Temple's bound with a proved gap for a 16-site piece of the square lattice in the Hubbard model

The sites, with one orbital each, lie on a square grid:

 1   2
 3   4   5
 6       7   8   9
10  11  12  13  14
    15  16

The 20 nearest-neighbour bonds are 1–2, 3–4–5, 7–8–9, 10–11–12–13–14, 15–16, 1–3, 2–4, 3–6, 5–7, 6–10, 7–12, 8–13, 9–14, 11–15 and 12–16. The Hamiltonian is H = −t Σ hᵢⱼ + Σ εᵢnᵢ + U Σ nᵢ↑nᵢ↓, where hᵢⱼ = Σσ (c†ᵢσ cⱼσ + h.c.) hops along a bond. Here t = 1 and U = 8, so energies are in units of t. The site energy εᵢ is −2 on site 7, and 0 elsewhere.

With four electrons and total spin 1, this finite lattice model has 7,140 multiplets, with energies E₀ ≤ E₁ ≤ …. We bound E₀ from both sides, using only products of the Hamiltonian with vectors.

Bounds are rounded outwards: lower ones (including Temple's ρ) down, and upper ones (the mean energies) up. Differences and percentages come from the printed numbers.

Temple's inequality says that a state with mean energy m and variance σ² gives E₀ ≥ m − σ²/(ρ − m), provided that m < ρ ≤ E₁. It follows from ⟨(H − E₀)(H − ρ)⟩ ≥ 0. A Ritz value for E₁ is an upper bound, so it can't serve as ρ. But the repulsion is positive, so no level Eⱼ falls as U grows, and at U = 0 all are known. The one-electron levels are −3.3301, −2.2704, −2.0719, −1.7658, −1.1866, −0.5833, −0.3969, −0.3416, 0.1776, 0.3418, 0.5218, 0.8344, 1.2871, 1.9344, 2.2688 and 2.5806. Listing their occupations from the lowest up, the free triplets begin:

level | occupations | energy
E₀ | 211 | −11.0025
E₁ | 2101 | −10.6964
E₂ | 2011 | −10.4979
E₃ | 21001 | −10.1172
E₄ | 121 | −9.9428
E₅ | 20101 | −9.9187
E₆ | 112 | −9.7443

The free E₁ gives ρ = −10.697, but at U = 8 the best trial state has m = −9.983151, which is above it. So start from E₆ ≥ −9.745 and raise U in steps, with the start and the steps planned from the numerical low spectrum up to the final U. Eⱼ ≥ x means that at most j levels lie below x, so finding i of them in a window under x leaves at most j − i below the window, there and at all larger U. Residuals verify each value to 10⁻⁴ (0.2 s in all, without the planning).

U | known | eigenvalues found below that | conclusion
0.4 | E₆ ≥ −9.745 | −9.7635 | E₅ ≥ −9.764
1.05 | E₅ ≥ −9.764 | −9.7698, −9.8235 | E₃ ≥ −9.824
1.8 | E₃ ≥ −9.824 | −9.8388 | E₂ ≥ −9.839
4.1 | E₂ ≥ −9.839 | −9.8484 | E₁ ≥ −9.849

So ρ = −9.849 is valid at U = 8, whereas such a chain from E₄ or E₅ is estimated to end near −9.97 or −10.11. The trial states are Lanczos vectors grown from the free ground triplet, which has Σ⟨nᵢ↑nᵢ↓⟩ = 2×0.0001 + 0.0002 + 2×0.0006 + 0.0025 + 0.0084 + 0.3229 + 0.0156 + 0.0004 + 0.0074 + 0.0364 + 0.0055 + 0.0003 + 0.0015 + 0.0029 = 0.4054, and so m ≈ −11.0025 + 8×0.4054. The tridiagonal matrix begins with −7.76, −1.25, −1.19, −1.97, −1.23 on its diagonal and 3.93, 2.90, 4.96, 3.27 beside it. Lehmann's bound is Temple's for the vector of the same Krylov space that makes it highest. Widths are shares of the 2.22 that m gains in all.

Lanczos steps | m ≥ E₀ | σ² | ρ − m | Temple | width | Lehmann | width
0 | −7.759 | 15.4 | −2.090 | no bound | – | no bound | –
1 | −9.605 | 1.52 | −0.244 | no bound | – | no bound | –
2 | −9.796 | 0.578 | −0.053 | no bound | – | no bound | –
3 | −9.9115 | 0.236 | 0.0625 | −13.7 | 171% | −12.84 | 132%
4 | −9.946 | 0.136 | 0.097 | −11.35 | 63% | −10.77 | 37%
6 | −9.972 | 0.0250 | 0.123 | −10.18 | 9.4% | −10.09 | 5.3%
8 | −9.9779 | 0.00971 | 0.1289 | −10.054 | 3.4% | −10.007 | 1.3%
10 | −9.980 | 0.00547 | 0.131 | −10.022 | 1.9% | −9.992 | 0.54%
12 | −9.9817 | 0.00357 | 0.1327 | −10.009 | 1.2% | −9.9877 | 0.27%
15 | −9.9828 | 0.00108 | 0.1338 | −9.9909 | 0.36% | −9.9849 | 0.095%
20 | −9.983128 | 0.000077 | 0.134128 | −9.98371 | 0.026% | −9.98333 | 0.0091%
25 | −9.983151 | 0.0000049 | 0.134151 | −9.983188 | 0.0017% | −9.983167 | 0.00072%

Taking E₀ ≈ −9.983151, after six steps the upper bound is off by 0.011 and Temple's by 0.20. The inequality allows the admixed states to sit at ρ, 0.134 above E₀, while their typical excitation energy σ²/(m − E₀) is 0.0250/0.011 ≈ 2.3. The numerical E₁ ≈ −9.677 in place of ρ would narrow Temple's last bracket by a factor of 2.28. Temple's last bound is −9.983188, and Lehmann's best gives −9.983167 ≤ E₀ ≤ −9.983151. This triplet is nondegenerate, with the next at least 0.134151 higher.